# A lower bound for every wave function made of electron pairs in fixed orbitals: one C=C bond of the cation [CH+]=C=C=N

The cation C₃H₂N⁺ (SMILES [CH+]=C=C=N, with its heavy atoms numbered from the left). Bond lengths in Å: C1–C2 1.21. We keep 4 electrons in 4 localized RHF/6-31G* orbitals, and freeze the other 22. Filled in the mean field: 1 = σ(C1–C2), 2 = π(C1–C2). Empty: 3 = π*(C1–C2), 4 = σ*(C1–C2). Only h_pp and the Coulomb and exchange integrals are kept, as no others matter below.

H = Σ h_pq E_pq + ½ Σ (pq|rs) (E_pq E_rs − δ_qr E_ps), where E_pq = a†_p↑ a_q↑ + a†_p↓ a_q↓. It is defined by these rounded integrals, in units of 10 millihartree, with h_pq = h_qp and (pq|rs) = (qp|rs) = (rs|pq). Any others are zero.
h11 = −302, h22 = −214, h33 = −181, h44 = −137
(11|11) = 77, (11|22) = 53, (11|33) = 54, (11|44) = 73, (22|22) = 47, (22|33) = 47, (22|44) = 53, (33|33) = 52, (33|44) = 56, (44|44) = 75
(12|12) = 8, (13|13) = 3, (14|14) = 14, (23|23) = 13, (24|24) = 3, (34|34) = 5

Proved bounds are rounded outwards, the gaps between them come from the printed numbers, and a number after “at most” is rounded up. Means, estimates and other approximate numbers below are rounded one at a time, so a list of them can miss its exact total in the last digit, and one that shows as zero may just be small.

Let E be the lowest energy of 4 electrons among states in which each of these orbitals is either empty or doubly occupied (seniority zero). They include perfect pairing, the antisymmetrized geminal power and pair coupled cluster in these orbitals, so a lower bound on E limits the expectation value of H in any of those wave functions.

## Pairs as hard-core bosons

Let b_p = a_p↓ a_p↑ and N_p = b_p†b_p, which is 0 or 1. The b of different orbitals commute, and b_p b_p† = 1 − N_p. On these states
H = Σ_p (2 h_pp + (pp|pp)) N_p + Σ_{p<q} (4 (pp|qq) − 2 K_pq) N_p N_q + Σ_{p<q} K_pq (b_p†b_q + b_q†b_p),
with K_pq = (pq|pq). Count departures from the mean-field state Φ by x_i = 1 − N_i for its filled orbitals and x_a = N_a for its empty ones. Then the first two sums are
D = −712 + 331 x1 + 185 x2 + 62 x3 + 271 x4 + 196 x1x2 − 210 x1x3 − 264 x1x4 − 162 x2x3 − 206 x2x4 + 214 x3x4

## A trial state

Moving a pair from i to a raises D by some Δ. If that were the only excitation, it would have the amplitude −t, with t = K/(Δ/2 + √(Δ²/4 + K²)), and would lower the energy by K t. These are the main ones.

| i → a | K | Δ | t | K t |
| --- | --- | --- | --- | --- |
| 1 → 3 | 3 | 183 | 0.016 | 0.05 |
| 1 → 4 | 14 | 338 | 0.0413 | 0.58 |
| 2 → 3 | 13 | 85 | 0.1495 | 1.94 |
| 2 → 4 | 3 | 250 | 0.012 | 0.04 |

Tuning the amplitudes numerically for the lowest energy gives
ψ = exp(−0.01 b3†b1 − 0.04 b4†b1 − 0.15 b3†b2 − 0.01 b4†b2) Φ.
Summing exactly over its 6 configurations gives ⟨x⟩ ≈ (0.002, 0.022, 0.022, 0.002). D has the mean −709.54 and the hops −5.00, both rounded up, so E ≤ −714.54.

## A nearly linear bound on D

The squares will need a positive multiple of each x, so first get rid of most of D's products. They are large, but they are nearly those of the square of the total charge. With y_i = −x_i and y_a = x_a, the sum Σ y is zero, so we may subtract (Σ λ_p y_p)(Σ y). That takes λ_p + λ_q from the coefficient of each y_p y_q, and λ_p from that of x_p, as x² = x. If every y_p y_q had the same coefficient, taking each λ to be half of it would remove them all. In general we tune the λ numerically for the best final bound, together with the bounds on the products that remain. That tuning allows the square of any combination of the b, or of the b†, and not only the simpler squares in the next section. Tuning the λ, with general squares and nothing rounded, reaches a lower bound of about −714.56 (computed, not proved). With
λ = (124, 72, 86, 134),
D = −712 + 207 x1 + 113 x2 − 24 x3 + 137 x4 − 6 x1x4 − 4 x2x3 − 6 x3x4
Drop the positive products. Bound each negative one by its own x, using x_p (1 − x_q) ≥ 0:
−6 x1x4 ≥ −6 x4, −4 x2x3 ≥ −4 x2, −6 x3x4 ≥ −6 x4
That leaves
D ≥ −712 + 207 x1 + 109 x2 − 24 x3 + 125 x4

## Squares that vanish to first order

To first order in its amplitudes, a state like ψ is annihilated by B_i = b_i† + Σ_a t_ia b_a† and by B_a = b_a + Σ_i t_ia b_i. Subtract Σ z_p B_p†B_p from H. That removes the hop between i and a exactly if t_ia = K_ia/(z_i + z_a). The squares of the B also contain z_p x_p + r_p (1 − x_p), where r_p = Σ_q z_q t_pq², which we round up, and the r are what lowers the bound. A hop c between two filled or two empty orbitals becomes a square when |c| (x_p + x_q) is added, so that is taken from the x too. The z should be as large as all this allows. Subtracting μ Σ y trades the filled orbitals' coefficients against the empty ones'. The numerically tuned value μ = −65 leaves room for
z = (134.5, 37.3, 37.3, 185.4)
B1 = b1† + (3/171.8) b3† + (14/319.9) b4†
B2 = b2† + (13/74.6) b3† + (3/222.7) b4†
B3 = b3 + (3/171.8) b1 + (13/74.6) b2
B4 = b4 + (14/319.9) b1 + (3/222.7) b2

The squares' cross terms also change the hops between two filled or two empty orbitals, to c = K_pq − Σ_s z_s t_ps t_qs. The table below adds up their unrounded sizes for each orbital, and rounds up. The c are about
7.78 for 1–2, 4.81 for 3–4

| orbital | coefficient of x, with μ | z | r | sizes of its leftover hops | what is left |
| --- | --- | --- | --- | --- | --- |
| 1 | 142 | 134.5 | 0.367 | 7.78 | 0.087 |
| 2 | 44 | 37.3 | 1.167 | 7.78 | 0.087 |
| 3 | 41 | 37.3 | 1.174 | 4.81 | 0.064 |
| 4 | 190 | 185.4 | 0.265 | 4.81 | 0.055 |

No leftover is negative. Hence E ≥ −712 − 0.367 − 1.167 − 1.174 − 0.265 = −714.973.

The lower bound is at most 0.44 below the upper bound. Evaluating each nonnegative part in ψ shows where that slack lies.

| part | slack |
| --- | --- |
| the squares for the filled orbitals | 0.03 |
| the squares for the empty orbitals | 0.03 |
| the squares for the leftover hops | 0.35 |
| the products that were dropped or bounded | 0.01 |
| the leftover terms in x, and rounding | 0.01 |
| rounding of the total and of the rows above | 0.01 |

## Putting the other hops to work

A hop K between two filled or two empty orbitals was paid for by the plain square of b_p + b_q or its adjoint, which doesn't vanish on ψ. Use the square of B_p + B_q instead. It pays for part of the main hops as well, and should win back up to about K Σ_s (t_ps + t_qs)².

| hop | K | estimated gain |
| --- | --- | --- |
| 1–2 | 8 | 0.32 |
| 3–4 | 5 | 0.19 |

Do this for 1–2 and 3–4. So subtract Σ Z_pq B_p†B_q, where the matrix Z has z on its diagonal and these K off it, and is positive definite. The amplitudes must now solve Σ_j Z_ij t_ja + Σ_b t_ib Z_ba = K_ia, and r_p = Σ t_pq Z_qs t_sp. With μ = −66, take
z = (141.1, 43.8, 42.8, 191)
B1 = b1† + 0.0087 b3† + 0.0418 b4†
B2 = b2† + 0.1488 b3† + 0.0082 b4†
B3 = b3 + 0.0087 b1 + 0.1488 b2
B4 = b4 + 0.0418 b1 + 0.0082 b2

The squares' cross terms also change the hops between two filled or two empty orbitals, to c = K_pq − Z_pq − Σ t_ps Z_su t_uq. The table below adds up their unrounded sizes for each orbital, and rounds up. The c are about
−0.15 for 1–2, −0.16 for 3–4

| orbital | coefficient of x, with μ | z | r | sizes of its leftover hops | what is left |
| --- | --- | --- | --- | --- | --- |
| 1 | 141 | 141.1 | 0.341 | 0.16 | 0.081 |
| 2 | 43 | 43.8 | 0.973 | 0.16 | 0.013 |
| 3 | 42 | 42.8 | 1.002 | 0.16 | 0.042 |
| 4 | 191 | 191 | 0.255 | 0.16 | 0.095 |

No leftover is negative. Rounding the amplitudes leaves hops between filled and empty orbitals whose sizes add up to at most 0.017. Hence E ≥ −712 − 0.341 − 0.973 − 1.002 − 0.255 − 0.017 = −714.588.

The lower bound is at most 0.05 below the upper bound. Evaluating each nonnegative part in ψ shows where that slack lies.

| part | slack |
| --- | --- |
| the squares for the filled orbitals | 0.00 |
| the squares for the empty orbitals | 0.00 |
| the squares for the leftover hops | 0.01 |
| the products that were dropped or bounded | 0.01 |
| the leftover terms in x, and rounding | 0.02 |
| rounding of the total and of the rows above | 0.01 |

## Result

So, rounding outwards, −714.59 ≤ E ≤ −714.54 is proved for this Hamiltonian. The window is 0.05 wide (about 0.50 millihartree), against the 2.54 by which the upper bound lies below the mean-field determinant. Diagonalizing in floating point gives E ≈ −714.55, which isn't part of the proof.

# The same method for 4 electrons in 4 orbitals of the cation [CH+]=C=C=N with its C1–C2 bond stretched to 2.10 Å

The cation C₃H₂N⁺ (SMILES [CH+]=C=C=N, with its heavy atoms numbered from the left), with its C1–C2 bond stretched from 1.21 to 2.10 Å. Bond lengths in Å: C2–C3 1.34. We keep 4 electrons in 4 localized RHF/6-31G* orbitals, and freeze the other 22. Filled in the mean field: 1 = σ(C1–C2), 2 = π(C1–C2–C3). Empty: 3 = π*(C1–C2), 4 = σ*(C1–C2). Only h_pp and the Coulomb and exchange integrals are kept, as no others matter below.

H = Σ h_pq E_pq + ½ Σ (pq|rs) (E_pq E_rs − δ_qr E_ps), where E_pq = a†_p↑ a_q↑ + a†_p↓ a_q↓. It is defined by these rounded integrals, in units of 10 millihartree, with h_pq = h_qp and (pq|rs) = (qp|rs) = (rs|pq). Any others are zero.
h11 = −213, h22 = −167, h33 = −162, h44 = −180
(11|11) = 55, (11|22) = 37, (11|33) = 43, (11|44) = 54, (22|22) = 39, (22|33) = 35, (22|44) = 42, (33|33) = 45, (33|44) = 42, (44|44) = 61
(12|12) = 3, (13|13) = 3, (14|14) = 16, (23|23) = 13, (24|24) = 3, (34|34) = 3

Let E be the lowest energy of 4 electrons among states in which each of these orbitals is either empty or doubly occupied (seniority zero).

## Pairs as hard-core bosons

On these states
H = Σ_p (2 h_pp + (pp|pp)) N_p + Σ_{p<q} (4 (pp|qq) − 2 K_pq) N_p N_q + Σ_{p<q} K_pq (b_p†b_q + b_q†b_p),
with K_pq = (pq|pq). Count departures from the mean-field state Φ by x_i = 1 − N_i for its filled orbitals and x_a = N_a for its empty ones. Then the first two sums are
D = −524 + 229 x1 + 153 x2 + x3 + 47 x4 + 142 x1x2 − 166 x1x3 − 184 x1x4 − 114 x2x3 − 162 x2x4 + 162 x3x4

## A trial state

| i → a | K | Δ | t | K t |
| --- | --- | --- | --- | --- |
| 1 → 3 | 3 | 64 | 0.047 | 0.14 |
| 1 → 4 | 16 | 92 | 0.169 | 2.70 |
| 2 → 3 | 13 | 40 | 0.296 | 3.85 |
| 2 → 4 | 3 | 38 | 0.0785 | 0.24 |

Tuning the amplitudes numerically for the lowest energy gives
ψ = exp(−0.03 b3†b1 − 0.17 b4†b1 − 0.3 b3†b2 − 0.04 b4†b2) Φ.
Summing exactly over its 6 configurations gives ⟨x⟩ ≈ (0.029, 0.084, 0.083, 0.030). D has the mean −518.065 and the hops −12.646, both rounded up, so E ≤ −530.71.

## A nearly linear bound on D

With y_i = −x_i and y_a = x_a, the sum Σ y is zero, so we may subtract (Σ λ_p y_p)(Σ y). Tuning the λ, with general squares and nothing rounded, reaches a lower bound of about −531.56 (computed, not proved). With
λ = (91, 51, 63, 99),
D = −524 + 138 x1 + 102 x2 − 62 x3 − 52 x4 − 12 x1x3 + 6 x1x4 − 12 x2x4
Keep each positive product k_ia x_i x_a whose filled and empty orbitals are joined by a hop, and drop the other positive products. Bound each negative one by its own x, using x_p (1 − x_q) ≥ 0:
−12 x1x3 ≥ −12 x1, −12 x2x4 ≥ −12 x4
That leaves
D ≥ −524 + 126 x1 + 102 x2 − 62 x3 − 64 x4 + 6 x1x4

## Squares that vanish to first order

Subtract Σ z_p B_p†B_p from H. Subtract the square of b_i†b_a + t_ia too, with the weight k_ia, which uses up a kept product and costs k_ia t_ia². That removes the hop between i and a exactly if t_ia = K_ia/(z_i + z_a + k_ia). The numerically tuned value μ = −83 leaves room for
z = (41.8, 19, 21, 19.4)
B1 = b1† + (3/62.8) b3† + (16/67.2) b4†
B2 = b2† + (13/40) b3† + (3/38.4) b4†
B3 = b3 + (3/62.8) b1 + (13/40) b2
B4 = b4 + (16/67.2) b1 + (3/38.4) b2

The squares' cross terms also change the hops between two filled or two empty orbitals, to c = K_pq − Σ_s z_s t_ps t_qs. The table below adds up their unrounded sizes for each orbital, and rounds up. The c are about
2.31 for 1–2, 2.04 for 3–4

| orbital | coefficient of x, with μ | z | r | sizes of its leftover hops | what is left |
| --- | --- | --- | --- | --- | --- |
| 1 | 43 | 41.8 | 1.148 | 2.32 | 0.028 |
| 2 | 19 | 19 | 2.337 | 2.32 | 0.017 |
| 3 | 21 | 21 | 2.103 | 2.05 | 0.053 |
| 4 | 19 | 19.4 | 2.486 | 2.05 | 0.036 |

No leftover is negative. The terms k t² add up to at most 0.341. Hence E ≥ −524 − 1.148 − 2.337 − 2.103 − 2.486 − 0.341 = −532.415.

The lower bound is at most 1.71 below the upper bound.

| part | slack |
| --- | --- |
| the squares for the filled orbitals | 0.27 |
| the squares for the empty orbitals | 0.15 |
| the squares for the leftover hops | 0.62 |
| the squares of the b_i†b_a + t | 0.04 |
| the products that were dropped or bounded | 0.62 |
| the leftover terms in x, and rounding | 0.01 |

## Putting the other hops to work

A hop K between two filled or two empty orbitals was paid for by the plain square of b_p + b_q or its adjoint, which doesn't vanish on ψ. Use the square of B_p + B_q instead.

| hop | K | estimated gain |
| --- | --- | --- |
| 1–2 | 3 | 0.72 |
| 3–4 | 3 | 0.73 |

Do this for 1–2 and 3–4. So subtract Σ Z_pq B_p†B_q, where the matrix Z has z on its diagonal and these K off it, and is positive definite. The amplitudes must now solve Σ_j Z_ij t_ja + Σ_b t_ib Z_ba + k_ia t_ia = K_ia, and r_p = Σ t_pq Z_qs t_sp. With μ = −83, take
z = (43.5, 20.5, 22.2, 20.6)
B1 = b1† + 0.0216 b3† + 0.2258 b4†
B2 = b2† + 0.3005 b3† + 0.0346 b4†
B3 = b3 + 0.0216 b1 + 0.3005 b2
B4 = b4 + 0.2258 b1 + 0.0346 b2

The squares' cross terms also change the hops between two filled or two empty orbitals, to c = K_pq − Z_pq − Σ t_ps Z_su t_uq. The table below adds up their unrounded sizes for each orbital, and rounds up. The c are about
−0.51 for 1–2, −0.63 for 3–4

| orbital | coefficient of x, with μ | z | r | sizes of its leftover hops | what is left |
| --- | --- | --- | --- | --- | --- |
| 1 | 43 | 43.5 | 1.09 | 0.52 | 0.07 |
| 2 | 19 | 20.5 | 2.092 | 0.52 | 0.072 |
| 3 | 21 | 22.2 | 1.911 | 0.64 | 0.071 |
| 4 | 19 | 20.6 | 2.29 | 0.64 | 0.05 |

No leftover is negative. Rounding the amplitudes leaves hops between filled and empty orbitals whose sizes add up to at most 0.006. The terms k t² add up to at most 0.306. Hence E ≥ −524 − 1.09 − 2.092 − 1.911 − 2.29 − 0.006 − 0.306 = −531.695.

The lower bound is at most 0.99 below the upper bound.

| part | slack |
| --- | --- |
| the squares for the filled orbitals | 0.15 |
| the squares for the empty orbitals | 0.07 |
| the squares for the leftover hops | 0.10 |
| the squares of the b_i†b_a + t | 0.03 |
| the products that were dropped or bounded | 0.62 |
| the leftover terms in x, and rounding | 0.02 |

## Testing a natural-orbital functional

Piris's functional PNOF7 prescribes the means of x_p x_q and b_p†b_q directly, without a wave function. Pair the orbitals as 1–4 and 2–3, and let φ_p = √(⟨x_p⟩(1 − ⟨x_p⟩)). The two orbitals of a pair are excited together, with ⟨b_i†b_a⟩ = −φ_i. Orbitals of different pairs are excited independently, and yet have ⟨b_p†b_q⟩ = −φ_p φ_q. With ⟨x⟩ = 0.043 and 0.108 for the pairs, which is near its minimum, and 0 for any other orbital, its energy is about −531.91. That is below the bound, so no paired state has these means, and some part of the proof must be negative for them.

| part | value for PNOF7 |
| --- | --- |
| the squares for the filled orbitals | −0.78 |
| the squares for the empty orbitals | −0.72 |
| the squares for the leftover hops | 0.32 |
| the squares of the b_i†b_a + t | 0.01 |
| the products that were dropped or bounded | 0.92 |
| the leftover terms in x, and rounding | 0.03 |

## Result

So, rounding outwards, −531.70 ≤ E ≤ −530.71 is proved for this Hamiltonian. The window is 0.99 wide (about 9.9 millihartree), against the 6.71 by which the upper bound lies below the mean-field determinant. Diagonalizing in floating point gives E ≈ −530.73, which isn't part of the proof.

# The same method for 4 electrons in 4 orbitals of the cation [CH+]=C=C=N with its C1–C2 bond stretched to 3.15 Å

The cation C₃H₂N⁺ (SMILES [CH+]=C=C=N, with its heavy atoms numbered from the left), with its C1–C2 bond stretched from 1.21 to 3.15 Å. Bond lengths in Å: C2–C3 1.34. We keep 4 electrons in 4 localized RHF/6-31G* orbitals, and freeze the other 22. Filled in the mean field: 1 = sp(C1), 2 = π(C2–C3). Empty: 3 = p(C1), 4 = sp(C2). Only h_pp and the Coulomb and exchange integrals are kept, as no others matter below.

H = Σ h_pq E_pq + ½ Σ (pq|rs) (E_pq E_rs − δ_qr E_ps), where E_pq = a†_p↑ a_q↑ + a†_p↓ a_q↓. It is defined by these rounded integrals, in units of 10 millihartree, with h_pq = h_qp and (pq|rs) = (qp|rs) = (rs|pq). Any others are zero.
h11 = −198, h22 = −137, h33 = −163, h44 = −151
(11|11) = 68, (11|22) = 19, (11|33) = 55, (11|44) = 23, (22|22) = 47, (22|33) = 19, (22|44) = 48, (33|33) = 56, (33|44) = 21, (44|44) = 71
(13|13) = 9, (14|14) = 1, (23|23) = 3, (24|24) = 3

Let E be the lowest energy of 4 electrons among states in which each of these orbitals is either empty or doubly occupied (seniority zero).

## Pairs as hard-core bosons

On these states
H = Σ_p (2 h_pp + (pp|pp)) N_p + Σ_{p<q} (4 (pp|qq) − 2 K_pq) N_p N_q + Σ_{p<q} K_pq (b_p†b_q + b_q†b_p),
with K_pq = (pq|pq). Count departures from the mean-field state Φ by x_i = 1 − N_i for its filled orbitals and x_a = N_a for its empty ones. Then the first two sums are
D = −479 + 252 x1 + 151 x2 + 2 x3 + 45 x4 + 76 x1x2 − 202 x1x3 − 90 x1x4 − 70 x2x3 − 186 x2x4 + 84 x3x4

## A trial state

| i → a | K | Δ | t | K t |
| --- | --- | --- | --- | --- |
| 1 → 3 | 9 | 52 | 0.168 | 1.51 |
| 1 → 4 | 1 | 207 | 0.0048 | 0.00 |
| 2 → 3 | 3 | 83 | 0.036 | 0.11 |
| 2 → 4 | 3 | 10 | 0.277 | 0.83 |

Tuning the amplitudes numerically for the lowest energy gives
ψ = exp(−0.17 b3†b1 − 0.01 b4†b1 − 0.04 b3†b2 − 0.28 b4†b2) Φ.
Summing exactly over its 6 configurations gives ⟨x⟩ ≈ (0.028, 0.074, 0.030, 0.073). D has the mean −476.675 and the hops −4.767, both rounded up, so E ≤ −481.44.

## A nearly linear bound on D

With y_i = −x_i and y_a = x_a, the sum Σ y is zero, so we may subtract (Σ λ_p y_p)(Σ y). Tuning the λ, with general squares and nothing rounded, reaches a lower bound of about −481.62 (computed, not proved). With
λ = (47, 29, 41, 43),
D = −479 + 205 x1 + 122 x2 − 39 x3 + 2 x4 − 114 x1x3 − 114 x2x4
Drop the positive products. Bound each negative one by its own x, using x_p (1 − x_q) ≥ 0:
−114 x1x3 ≥ −95 x1 − 19 x3, −114 x2x4 ≥ −19 x2 − 95 x4
That leaves
D ≥ −479 + 110 x1 + 103 x2 − 58 x3 − 93 x4

## Squares that vanish to first order

Subtract Σ z_p B_p†B_p from H. That removes the hop between i and a exactly if t_ia = K_ia/(z_i + z_a). The numerically tuned value μ = −98 leaves room for
z = (12.6, 5, 40.1, 5.2)
B1 = b1† + (9/52.7) b3† + (1/17.8) b4†
B2 = b2† + (3/45.1) b3† + (3/10.2) b4†
B3 = b3 + (9/52.7) b1 + (3/45.1) b2
B4 = b4 + (1/17.8) b1 + (3/10.2) b2

The squares' cross terms also change the hops between two filled or two empty orbitals, to c = K_pq − Σ_s z_s t_ps t_qs. The table below adds up their unrounded sizes for each orbital, and rounds up. The c are about
−0.54 for 1–2, −0.22 for 3–4

| orbital | coefficient of x, with μ | z | r | sizes of its leftover hops | what is left |
| --- | --- | --- | --- | --- | --- |
| 1 | 12 | 12.6 | 1.186 | 0.55 | 0.036 |
| 2 | 5 | 5 | 0.628 | 0.55 | 0.078 |
| 3 | 40 | 40.1 | 0.39 | 0.22 | 0.07 |
| 4 | 5 | 5.2 | 0.473 | 0.22 | 0.053 |

No leftover is negative. Hence E ≥ −479 − 1.186 − 0.628 − 0.39 − 0.473 = −481.677.

The lower bound is at most 0.24 below the upper bound.

| part | slack |
| --- | --- |
| the squares for the filled orbitals | 0.03 |
| the squares for the empty orbitals | 0.05 |
| the squares for the leftover hops | 0.06 |
| the products that were dropped or bounded | 0.07 |
| the leftover terms in x, and rounding | 0.02 |
| rounding of the total and of the rows above | 0.01 |

## Testing a natural-orbital functional

Piris's functional PNOF7 prescribes the means of x_p x_q and b_p†b_q directly, without a wave function. Pair the orbitals as 1–3 and 2–4, and let φ_p = √(⟨x_p⟩(1 − ⟨x_p⟩)). With ⟨x⟩ = 0.035 and 0.099 for the pairs, which is near its minimum, and 0 for any other orbital, its energy is about −481.73. That is below the bound, so no paired state has these means, and some part of the proof must be negative for them.

| part | value for PNOF7 |
| --- | --- |
| the squares for the filled orbitals | −0.07 |
| the squares for the empty orbitals | −0.19 |
| the squares for the leftover hops | 0.19 |
| the products that were dropped or bounded | 0.00 |
| the leftover terms in x, and rounding | 0.02 |

## Result

So, rounding outwards, −481.68 ≤ E ≤ −481.44 is proved for this Hamiltonian. The window is 0.24 wide (about 2.4 millihartree), against the 2.44 by which the upper bound lies below the mean-field determinant. Diagonalizing in floating point gives E ≈ −481.45, which isn't part of the proof.